Critical couplings of the well (1 + r²)/(1 + r)⁸, from Birman–Schwinger traces

In the continuum in three dimensions, H = −∇² − g v(r) (ħ = 1, mass ½), with v(r) = (1 + r²)/(1 + r)⁸. Bound states with ℓ = 0 appear at couplings g₁ < g₂ < …. Bound the first two from the sums Tₙ = Σⱼ gⱼ⁻ⁿ, then repeat for v multiplied by 1/(1 + r)² and for v multiplied by r/(1 + r).

Bounds are rounded outwards (lower ones down, upper ones up). Percentages come from the printed numbers.

At zero energy the reduced radial function obeys f″ = −g v f. Starting from f(∞) = 1, it is regular when the Jost function D(g), its value at r = 0, vanishes. With y = 1 + r and f = Σ(−g)ⁿfₙ, f₀ = 1, the step from v fₙ to fₙ₊₁ turns y^(−p) into y^(2−p)/((p − 1)(p − 2)). With D = Σ(−g)ⁿdₙ:

v f₀ = 1/y⁶ − 2/y⁷ + 2/y⁸
f₁ = 1/(20y⁴) − 1/(15y⁵) + 1/(21y⁶)
d₁ = 1/20 − 1/15 + 1/21 = 13/420 ≈ 0.03095238
v f₁ = 1/(20y¹⁰) − 1/(6y¹¹) + 59/(210y¹²) − 8/(35y¹³) + 2/(21y¹⁴)
f₂ = 1/(1440y⁸) − 1/(540y⁹) + 59/(23100y¹⁰) − 2/(1155y¹¹) + 1/(1638y¹²)
d₂ = 1/1440 − 1/540 + 59/23100 − 2/1155 + 1/1638 = 5959/21621600 ≈ 0.0002756040
d₃ = 41507/36212176000, d₄ ≈ 2.749124×10⁻⁹, d₅ ≈ 4.282900×10⁻¹², d₆ ≈ 4.679070×10⁻¹⁵

Decimals are shown rounded, and later steps use unrounded values. D is the determinant Π(1 − g/gⱼ) of a positive kernel, so T₁ = d₁, T₂ = d₁T₁ − 2d₂, and so on by Newton's identities:

T₂ = 169/176400 − 5959/10810800 = 7697/18918900 ≈ 0.0004068418
T₃ = 7697/611226000 − 5959/698544000 + 124521/36212176000 ≈ 7.500773×10⁻⁶
T₄ ≈ 2.321668×10⁻⁷ − 1.121272×10⁻⁷ + 3.547814×10⁻⁸ − 1.099650×10⁻⁸ ≈ 1.445212×10⁻⁷
T₅ ≈ 2.808683×10⁻⁹, T₆ ≈ 5.468834×10⁻¹¹

Positivity means Tₙ^(−1/n) < g₁ < Tₙ₋₁/Tₙ. By Bonferroni's inequalities, the first zero of D cut off at order n is a lower bound for odd n and an upper one for even n. A validated node count gives 51.329056 < g₁ < 51.329057, and brackets give each printed bound's relative error, from the middle of that interval.

n | Tₙ^(−1/n) | Tₙ₋₁/Tₙ | zero at order n
1 | 32.3 (37%) | none | 32.3 (37%)
2 | 49.5 (3.6%) | 76.1 (48%) | none
3 | 51.08 (0.49%) | 54.3 (5.8%) | 49.8 (3.0%)
4 | 51.288 (0.080%) | 51.91 (1.1%) | 51.48 (0.29%)
5 | 51.3215 (0.015%) | 51.46 (0.26%) | 51.3211 (0.016%)
6 | 51.3275 (0.0030%) | 51.358 (0.056%) | 51.32939 (0.00065%)

Four traces also define a 2×2 Ritz problem, (T₁ − gT₂)(T₃ − gT₄) = (T₂ − gT₃)², or g² − 560.6599g + 26283.63 = 0. Its roots G₁ ≈ 51.635 and G₂ ≈ 509.02 give g₁ ≤ 51.64, 1.9 times closer than T₃/T₄, and g₂ ≤ 510. Taking G₂⁻⁴ ≈ 1.49×10⁻¹¹ out of T₄ raises that trace's bound from 51.2881 to g₁ ≥ 51.2894, which removes 3.2% of its error. Taking G₁⁻² ≈ 0.00037507 out of T₂ gives g₂ ≥ 177, which is 19% below the node count's g₂ ≈ 218.03.

For v multiplied by 1/(1 + r)²:
v f₀ = 1/y⁸ − 2/y⁹ + 2/y¹⁰
f₁ = 1/(42y⁶) − 1/(28y⁷) + 1/(36y⁸)
d₁ = 1/42 − 1/28 + 1/36 = 1/63 ≈ 0.01587302
v f₁ = 1/(42y¹⁴) − 1/(12y¹⁵) + 37/(252y¹⁶) − 8/(63y¹⁷) + 1/(18y¹⁸)
f₂ = 1/(6552y¹²) − 1/(2184y¹³) + 37/(52920y¹⁴) − 1/(1890y¹⁵) + 1/(4896y¹⁶)
d₂ = 1/6552 − 1/2184 + 37/52920 − 1/1890 + 1/4896 = 359/5197920 ≈ 0.00006906609
d₃ ≈ 1.380298×10⁻⁷, d₄ ≈ 1.577954×10⁻¹⁰
T₂ = 1/3969 − 359/2598960 = 163/1432080 ≈ 0.0001138205
T₃ = 163/90221040 − 359/327468960 + 162959/393535822680 ≈ 1.124476×10⁻⁶
T₄ ≈ 1.784883×10⁻⁸ − 7.861134×10⁻⁹ + 2.190949×10⁻⁹ − 6.311816×10⁻¹⁰ ≈ 1.154746×10⁻⁸
Then g² − 1108.516g + 98089.01 = 0, so 96.468 ≤ g₁ ≤ 96.97 and, from T₂, 365 ≤ g₂ ≤ 1012.

For v multiplied by r/(1 + r):
v f₀ = 1/y⁶ − 3/y⁷ + 4/y⁸ − 2/y⁹
f₁ = 1/(20y⁴) − 1/(10y⁵) + 2/(21y⁶) − 1/(28y⁷)
d₁ = 1/20 − 1/10 + 2/21 − 1/28 = 1/105 ≈ 0.009523810
v f₁ = 1/(20y¹⁰) − 1/(4y¹¹) + 25/(42y¹²) − 23/(28y¹³) + 289/(420y¹⁴) − 1/(3y¹⁵) + 1/(14y¹⁶)
f₂ = 1/(1440y⁸) − 1/(360y⁹) + 5/(924y¹⁰) − 23/(3696y¹¹) + 289/(65520y¹²) − 1/(546y¹³) + 1/(2940y¹⁴)
d₂ = 1/1440 − 1/360 + 5/924 − 23/3696 + 289/65520 − 1/546 + 1/2940 = 19/776160 ≈ 0.00002447949
d₃ ≈ 2.861418×10⁻⁸, d₄ ≈ 1.901278×10⁻¹¹
T₂ = 1/11025 − 19/388080 = 9/215600 ≈ 0.00004174397
T₃ = 3/7546000 − 19/81496800 + 117503/1368820252800 ≈ 2.502662×10⁻⁷
T₄ ≈ 2.383487×10⁻⁹ − 1.021871×10⁻⁹ + 2.725160×10⁻¹⁰ − 7.605110×10⁻¹¹ ≈ 1.558081×10⁻⁹
Then g² − 1824.324g + 266239.4 = 0, so 159.170 ≤ g₁ ≤ 159.97 and, from T₂, 612 ≤ g₂ ≤ 1665.

In these two cases node counts give g₁ ≈ 96.522 and 159.255, and g₂ ≈ 444.67 and 740.42, so g₂/g₁ goes from 4.25 to 4.61 and 4.65. Bargmann's 1/T₁ now falls short of g₁ by 35% and 34%, and T₂^(−1/2) by 2.9% and 2.8%.